Certifying the spin gap of a C₁₂H₈ hydrocarbon with one triangle, one hexagon and one heptagon in the Pariser–Parr–Pople model

The molecule is C₁₂H₈, with the SMILES C1=CC=C2C=C3C=C3C=C2C=C1. Its 12 carbons, numbered in that order, have one π orbital each, and the 14 bonds are 1–2–…–12, 1–12, 4–10 and 6–8. The Hamiltonian is H = −Σ tᵢⱼhᵢⱼ + U Σ nᵢ↑nᵢ↓ + Σ Vᵢⱼ(nᵢ − 1)(nⱼ − 1), where hᵢⱼ = Σσ (c†ᵢσ cⱼσ + h.c.) hops along a bond. The hopping tᵢⱼ is 2.2 eV on 4–10 and 6–8, and 2.4 eV on the other bonds, with U = 11.13 eV. The geometry is idealized as flat, with bonds of 1.4 Å and regular rings. The last sum has each pair of atoms once. At r Å apart, Vᵢⱼ is the Mataga–Nishimoto form U/(1 + Ur/14.4) rounded to 0.01 eV, which at the shortest distances gives 5.35 eV at 1.40 Å, 3.99 eV at 2.313 Å and 3.87 eV at 2.425 Å.

For 12 π electrons in this finite lattice model, E(S) is the lowest energy with total spin S. Which spin lies lowest, and by how much?

Bounds are rounded outwards (lower ones down, upper ones up). Gaps and ratios come from the rounded numbers.

The Hückel levels are −5.8592, −4.7237, −3.4408, −3.3249, −1.9591, 0, 1.2553, 1.6303, 3.2718, 3.4612, 4.4163 and 5.2728 eV, so 12 free electrons close a shell below a gap of 1.2553 eV. Atom by atom, the frontier orbitals are (0.41, 0, −0.41, 0, 0.41, 0, −0.41, 0, 0.41, 0, −0.41, 0) at 0 eV and (0, 0.47, −0.25, −0.34, 0.11, 0.29, 0, −0.29, −0.11, 0.34, 0.25, −0.47) at 1.2553 eV. The odd ring on atoms 6, 7 and 8 puts the graph outside Lieb's theorem. The table has the first four of the seven possible spins.

S | multiplets | free electrons | E(S) ≤ (Lanczos vector)
0 | 226,512 | −38.62 | −22.982
1 | 382,239 | −37.36 | −22.444
2 | 196,625 | −33.77 | −19.901
3 | 44,044 | −27.17 | −15.899

The trial states suggest Δ = E(1) − E(0) ≈ 0.538 eV, but a positive lower bound on Δ needs a lower bound on E(1) above −22.982 eV. We minimize ⟨H⟩ over moments for which ⟨A†B⟩ is a positive semidefinite matrix, and verify the dual solution in interval arithmetic. The sector enters as ⟨A†Z⟩ = 0 for Z = Σnᵢ − 12 and the total Sᶻ − S and S⁺, which annihilate a multiplet's top state. Moments are averaged over the symmetry (2↔12, 3↔11, 4↔10, 5↔9, 6↔8). Rung 0 draws A and B from 1, cᵢσ, nᵢ, nᵢ↑nᵢ↓, cᵢ↑cᵢ↓ and the spins Sᵢ, and each later rung adds a family, all together with adjoints, spin-rotated images and i ↔ j.

rung | added | moments | seconds | E(0) ≥ | E(1) ≥ | Δ ≥ | Δ ≤
0 | – | 261 and 474 | 0.7 | −38.029 | −37.002 | −14.020 | 15.585
1 | nᵢ↓cᵢ↑ on the 12 atoms | 364 and 680 | 1 | −27.866 | −26.854 | −3.872 | 5.422
2 | c†ᵢσ cⱼσ′ and cᵢσ cⱼσ′ on the 14 bonds | 907 and 2126 | 12 | −25.877 | −24.800 | −1.818 | 3.433
3 | Sᶻᵢcⱼ↑ + S⁻ᵢcⱼ↓ on the 14 bonds | 1333 and 2981 | 22 | −24.879 | −24.080 | −1.098 | 2.435
4 | nᵢcⱼ↑ on the 14 bonds | 2050 and 4433 | 60 | −24.632 | −23.829 | −0.847 | 2.188

No rung proves Δ > 0: the last leaves 1.385 eV between the bounds on E(1), which is 2.6 times the expected gap. The differences of each rung's two lower bounds, 1.012, 1.077, 0.799 and 0.803 eV from rung 1 on, are only estimates. At rung 2, a rotation-invariant mixture with only ⟨S²⟩ ≥ 2 has 907 moments and gives E(1) ≥ −25.800 eV, a loss of 1.000 eV. Keeping Sᶻ = 1 but dropping the condition on S⁺ gives −24.813 eV, a loss of 0.013 eV.

Some uncertified moments at rung 4, beside the symmetry-averaged trial states', are:

moment | S = 0, optimum | S = 0, trial | S = 1, optimum | S = 1, trial
⟨Sᶻ₁⟩ | 0.000 | 0.000 | 0.107 | 0.221
⟨Sᶻ₂⟩ | 0.000 | 0.000 | 0.053 | −0.066
⟨Sᶻ₃⟩ | 0.000 | 0.000 | 0.112 | 0.175
⟨Sᶻ₄⟩ | 0.000 | 0.000 | 0.051 | 0.029
⟨Sᶻ₅⟩ | 0.000 | 0.000 | 0.097 | 0.100
⟨Sᶻ₆⟩ | 0.000 | 0.000 | 0.025 | −0.014
⟨Sᶻ₇⟩ | 0.000 | 0.000 | 0.218 | 0.332
⟨h₁₂⟩ | 1.132 | 1.096 | 1.092 | 1.010
⟨h₂₃⟩ | 1.183 | 1.257 | 1.143 | 1.319
⟨h₃₄⟩ | 1.037 | 0.892 | 0.991 | 0.708
⟨h₄₅⟩ | 1.067 | 1.099 | 1.028 | 1.048
⟨h₄,₁₀⟩ | 0.833 | 0.944 | 0.853 | 1.091
⟨h₅₆⟩ | 1.196 | 1.184 | 1.185 | 1.213
⟨h₆₇⟩ | 0.998 | 0.934 | 0.917 | 0.765
⟨h₆₈⟩ | 0.647 | 0.812 | 0.685 | 0.914
electrons per orbital at −1.9591 | 1.871 | 1.849 | 1.810 | 1.835
electrons per orbital at 0.0000 | 1.391 | 1.571 | 1.027 | 1.008
electrons per orbital at 1.2553 | 0.444 | 0.193 | 0.598 | 0.205
electrons per orbital at 1.6303 | 0.271 | 0.365 | 0.555 | 0.935